Order of two Bloch levels at Γ in an orthorhombic lattice with space group Pcc2

A particle in the infinite continuum has H = −∇² + V, with

V = −0.2 C₁ + 0.2 C₂ + 0.2 C₃ + 0.2 C₄
C₁ = cos x
C₂ = cos y
C₃ = sin x sin y sin z
C₄ = sin 2x sin y cos z

The coordinates are the phases bᵢ·r of the cell's reciprocal basis, so ∇² = ∂x² + 1.5∂y² + 2∂z², with energies in units of ħ²b₁²/2m. Reciprocal vectors G = (h, j, l) have integer entries, and |G|² = h² + 1.5j² + 2l².

At Bloch vector k = (0, 0, 0), sector A is even under (x, y, z) → (x, −y, z + π), and odd under (−x, y, z + π). Sector B is even under (−x, y, z + π) and (x, −y, z + π). Bound their lowest levels, E_A and E_B, and Δ = E_B − E_A.

Bounds are rounded outwards (lower ones down, upper ones up). Percentages, and bounds on Δ for this V, come from the printed numbers.

Term by term V ≥ −(0.2×1 + 0.2×1 + 0.2×1 + 0.2×1) = −0.8, and subdividing the cell proves V ≥ v = −0.463.

Sector A has symmetrized waves of kinetic energy 1, 2.5, 3.5, …, of which 13 are needed.

function | kinetic energy t | mean square
f₁ = sin x | 1 | 1/2
f₂ = sin x cos y | 2.5 | 1/4
f₃ = sin y sin z | 3.5 | 1/4
f₄ = sin 2x | 4 | 1/2
f₅ = cos x sin y cos z | 4.5 | 1/8
f₆ = sin 2x cos y | 5.5 | 1/4
f₇ = sin x cos 2y | 7 | 1/4
f₈ = cos 2x sin y sin z | 7.5 | 1/8
f₉ = sin 2y sin z | 8 | 1/4
f₁₀ = cos x sin 2y cos z | 9 | 1/8
f₁₁ = cos 2x sin 2y sin z | 12 | 1/8
f₁₂ = cos 3x sin y cos z | 12.5 | 1/8
f₁₃ = cos 3x sin 2y cos z | 17 | 1/8

C₁f₁ = (1/2) f₄
C₂f₁ = f₂
C₃f₁ = (1/2) f₃ − (1/2) f₈
C₄f₁ = (1/2) f₅ − (1/2) f₁₂
Vf₁ = 0.2 f₂ + 0.1 f₃ − 0.1 f₄ + 0.1 f₅ − 0.1 f₈ − 0.1 f₁₂
C₁f₂ = (1/2) f₆
C₂f₂ = (1/2) f₁ + (1/2) f₇
C₃f₂ = (1/4) f₉ − (1/4) f₁₁
C₄f₂ = (1/4) f₁₀ − (1/4) f₁₃
Vf₂ = 0.1 f₁ − 0.1 f₆ + 0.1 f₇ + 0.05 f₉ + 0.05 f₁₀ − 0.05 f₁₁ − 0.05 f₁₃

So f₁ has energy θ = 1, and squared couplings (after normalization) w₂ = 0.2²/2 = 0.02, w₃ = 0.1²/2 = 0.005, w₄ = 0.1² = 0.01, w₅ = 0.1²/4 = 0.0025, w₈ = 0.1²/4 = 0.0025 and w₁₂ = 0.1²/4 = 0.0025. Orthogonal to f₁ and f₂, H ≥ t + v ≥ 3.5 − 0.463 = 3.037. So E = 0.979 is a lower bound if the Schur complement of H − E on f₁ and f₂ is nonnegative. Each other function lowers that by at most the product of its couplings over t + v − E, which leaves 1/2 × [[a, b], [b, c]], with
a = 0.021 − 0.005/2.058 − 0.01/2.558 − 0.0025/3.058 − 0.0025/6.058 − 0.0025/11.058 ≥ 0.0132
c = 0.7605 − 0.005/4.058 − 0.005/5.558 − 0.00125/6.558 − 0.000625/7.558 − 0.000625/10.558 − 0.000625/15.558 ≥ 0.75799
b = 0.1
As a > 0 and ac ≥ b², E_A ≥ 0.979. From above, f₁ + u f₂ has energy (1 + 0.2 u + 1.25 u²)/(1 + 0.5 u²), and u = −0.13 gives E_A ≤ 0.9868.

Sector B starts at t = 0, 1, 1.5, …, of which ten are needed.

function | t | mean square
g₁ = 1 | 0 | 1
g₂ = cos x | 1 | 1/2
g₃ = cos y | 1.5 | 1/2
g₄ = cos x cos y | 2.5 | 1/4
g₅ = cos 2x | 4 | 1/2
g₆ = sin x sin y cos z | 4.5 | 1/8
g₇ = sin x sin y sin z | 4.5 | 1/8
g₈ = sin 2x sin y cos z | 7.5 | 1/8
g₉ = sin 2x sin y sin z | 7.5 | 1/8
g₁₀ = sin 3x sin y cos z | 12.5 | 1/8

C₁g₁ = g₂
C₂g₁ = g₃
C₃g₁ = g₇
C₄g₁ = g₈
Vg₁ = −0.2 g₂ + 0.2 g₃ + 0.2 g₇ + 0.2 g₈
C₁g₂ = (1/2) g₁ + (1/2) g₅
C₂g₂ = g₄
C₃g₂ = (1/2) g₉
C₄g₂ = (1/2) g₆ + (1/2) g₁₀
Vg₂ = −0.1 g₁ + 0.2 g₄ − 0.1 g₅ + 0.1 g₆ + 0.1 g₉ + 0.1 g₁₀

Here θ = 0, and w₂ = 0.2²/2 = 0.02, w₃ = 0.2²/2 = 0.02, w₇ = 0.2²/8 = 0.005 and w₈ = 0.2²/8 = 0.005. Keeping g₁ and g₂, with E = −0.04 below 1.5 − 0.463:
a = 0.04 − 0.02/1.077 − 0.005/4.077 − 0.005/7.077 ≥ 0.01949
c = 0.52 − 0.01/2.077 − 0.005/3.577 − 0.00125/4.077 − 0.00125/7.077 − 0.00125/12.077 ≥ 0.5132
b = −0.1
As a > 0 and ac ≥ b², E_B ≥ −0.04. From above, g₁ + u g₂ has energy (−0.2 u + 0.5 u²)/(1 + 0.5 u²), and u = 0.2 gives E_B ≤ −0.0196.

So far −1.0268 ≤ Δ ≤ −0.9986, which already puts B lower. Now let P project on a sector's n functions of least kinetic energy, listed above or not. Ritz's upper bound ignores the rest. Schur's lower bound keeps the couplings to them, but lowers V to −0.463 among them. Aronszajn's lowers W = V + 0.463 ≥ 0 to WP(PWP)⁻¹PW, and also bounds the second level, which Temple's inequality needs.

sector | n | Ritz (upper) | Schur | Aronszajn | Temple | (upper − best lower)/splitting | time
A | 1 | 1.000 | 0.973 | 0.974 | 0.961 | 2.6% | 5 ms
A | 4 | 0.9849 | 0.9794 | 0.9795 | 0.9732 | 0.53% | 5 ms
A | 9 | 0.98076 | 0.98011 | 0.98011 | 0.97744 | 0.064% | 5 ms
A | 22 | 0.98037 | 0.98014 | 0.98014 | 0.97872 | 0.023% | 7 ms
A | 49 | 0.98015227 | 0.98015199 | 0.98015199 | 0.98014894 | 2.8×10⁻⁵% | 13 ms
B | 1 | 0.000 | −0.055 | −0.049 | −0.084 | 4.8% | 5 ms
B | 3 | −0.0324 | −0.0350 | −0.0349 | −0.0433 | 0.25% | 5 ms
B | 7 | −0.03395 | −0.03469 | −0.03468 | −0.03892 | 0.072% | 5 ms
B | 19 | −0.0346296 | −0.0346376 | −0.0346376 | −0.0347211 | 0.00079% | 7 ms

Hence −1.01478987 ≤ Δ ≤ −1.01478159, and B is lower. Among all the levels at this k (uncertified), E_A is band 2 and E_B is band 1.

First-order perturbation theory gives Δ = −1. Second order gives 1 − 0.02/1.5 − 0.005/2.5 − 0.01/3 − 0.0025/3.5 − 0.0025/6.5 − 0.0025/11.5 ≈ 0.98002 for A, which is provably too low, by about 0.013% of |Δ|. For B it gives 0 − 0.02/1 − 0.02/1.5 − 0.005/4.5 − 0.005/7.5 ≈ −0.03511, which is provably too low, by about 0.047% of |Δ|.

By Hellmann–Feynman, ⟨C⟩ is a level's slope in that term's amplitude. Every term has mean 0 in f₁ and g₁. The means in the converged states are uncertified, and the last column is proved.

term | mean in state A | in state B | Δ without the term
C₁ | 0.03 | 0.19 | [−0.999, −0.998]
C₂ | −0.13 | −0.13 | [−1.02, −1.01]
C₃ | −0.02 | −0.01 | [−1.02, −1.01]
C₄ | −0.01 | −0.01 | [−1.02, −1.01]